A particle in a wavy disc with the harmonics 1, 2 and 5

A hard wall follows (1.5ρ cos t, ρ sin t), with ρ = 1 + 0.3 cos t + 0.1 cos 2t + 0.05 cos 5t. Bound the lowest eigenvalue λ of the continuum −∇² inside.

Bounds, including those on the sums u and v, are rounded outwards (lower ones down, upper ones up). Percentages come from the printed bounds.

The area is 1.576875π, so Faber–Krahn gives λ ≥ 3.667. In polar coordinates, these two sums solve −∇²ψ = k²ψ exactly, for k = 1.98 and 2.11:

u = J₀(1.98r) + 0.62 J₁(1.98r) cos θ + 1.1 J₂(1.98r) cos 2θ − 0.18 J₃(1.98r) cos 3θ + 0.63 J₄(1.98r) cos 4θ + 1.2 J₅(1.98r) cos 5θ
v = J₀(2.11r) + 0.93 J₁(2.11r) cos θ + 0.98 J₂(2.11r) cos 2θ − 0.02 J₃(2.11r) cos 3θ + 0.76 J₄(2.11r) cos 4θ + 0.36 J₅(2.11r) cos 5θ

Along the part of the wall that symmetry doesn't repeat, with each term rounded to three decimals and left out if that gives zero:

t | r, θ | u on the wall | v on the wall
0° | 2.175, 0.0° | −0.360 − 0.108 + 0.307 − 0.078 + 0.204 + 0.203 = 0.168 | −0.299 − 0.236 + 0.184 − 0.008 + 0.272 + 0.074 = −0.013
15° | 2.045, 10.1° | −0.393 − 0.052 + 0.363 − 0.067 + 0.138 + 0.105 = 0.094 | −0.358 − 0.162 + 0.254 − 0.007 + 0.188 + 0.039 = −0.046
30° | 1.763, 21.1° | −0.379 + 0.082 + 0.375 − 0.031 + 0.013 − 0.025 = 0.035 | −0.400 + 0.040 + 0.309 − 0.004 + 0.018 − 0.010 = −0.047
45° | 1.500, 33.7° | −0.250 + 0.181 + 0.205 + 0.010 − 0.057 − 0.049 = 0.040 | −0.311 + 0.213 + 0.183 + 0.001 − 0.083 − 0.019 = −0.016
60° | 1.289, 49.1° | −0.074 + 0.196 − 0.071 + 0.034 − 0.048 − 0.011 = 0.026 | −0.151 + 0.265 − 0.066 + 0.004 − 0.071 − 0.004 = −0.023
75° | 1.082, 68.1° | 0.143 + 0.130 − 0.304 + 0.025 + 0.001 + 0.011 = 0.006 | 0.065 + 0.188 − 0.291 + 0.003 + 0.002 + 0.004 = −0.029
90° | 0.900, 90.0° | 0.350 − 0.332 + 0.014 = 0.032 | 0.282 − 0.323 + 0.021 = −0.020
105° | 0.820, 111.9° | 0.442 − 0.132 − 0.209 − 0.012 − 0.003 = 0.086 | 0.381 − 0.201 − 0.204 − 0.002 + 0.001 − 0.001 = −0.026
120° | 0.888, 130.9° | 0.364 − 0.236 − 0.047 − 0.014 − 0.013 + 0.002 = 0.056 | 0.297 − 0.354 − 0.045 − 0.002 − 0.020 + 0.001 = −0.123
135° | 1.049, 146.3° | 0.179 − 0.294 + 0.156 − 0.005 − 0.017 + 0.010 = 0.029 | 0.102 − 0.429 + 0.150 − 0.001 − 0.026 + 0.004 = −0.200
150° | 1.160, 158.9° | 0.057 − 0.313 + 0.337 + 0.015 + 0.004 + 0.004 = 0.104 | −0.022 − 0.442 + 0.319 + 0.002 + 0.005 + 0.002 = −0.136
165° | 1.154, 169.9° | 0.064 − 0.331 + 0.424 + 0.028 + 0.026 − 0.010 = 0.201 | −0.015 − 0.469 + 0.401 + 0.004 + 0.039 − 0.004 = −0.044
180° | 1.125, 180.0° | 0.095 − 0.342 + 0.440 + 0.030 + 0.031 − 0.014 = 0.240 | 0.016 − 0.489 + 0.418 + 0.004 + 0.047 − 0.006 = −0.010

A fine grid with a bound on the second derivative proves u ≥ 0.0047 and v ≤ −0.0089 on the whole wall. As v(0) = 1, a nodal domain of v lies inside, so λ ≤ 2.11² = 4.4521. If u were negative somewhere inside, that nodal domain would have the level 1.98², and so by Faber–Krahn an area of at least 1.475π. For r ≤ 0.35, |Jₘ(x)| ≤ (x/2)ᵐ/m! gives u ≥ J₀(0.693) − 0.283 > 0. The remaining area 1.454375π is too small. So u is positive, and by Barta λ ≥ 1.98² = 3.9204. Linear programs for the coefficients, which must leave a margin for the gaps in the grid, give:

highest order | lower | upper | gap/upper | time
0 | 1.22 | none found | – | 0.2 s
1 | 1.92 | 7.15 | 73% | 0.4 s
2 | 3.53 | 4.65 | 24% | 0.5 s
4 | 4.01 | 4.39 | 8.7% | 0.7 s
7 | 4.163 | 4.260 | 2.3% | 1.1 s
11 | 4.177 | 4.245 | 1.6% | 1.5 s
17 | 4.181 | 4.241 | 1.4% | 2.0 s

The best lower bound, 4.181, beats Faber–Krahn by 14%.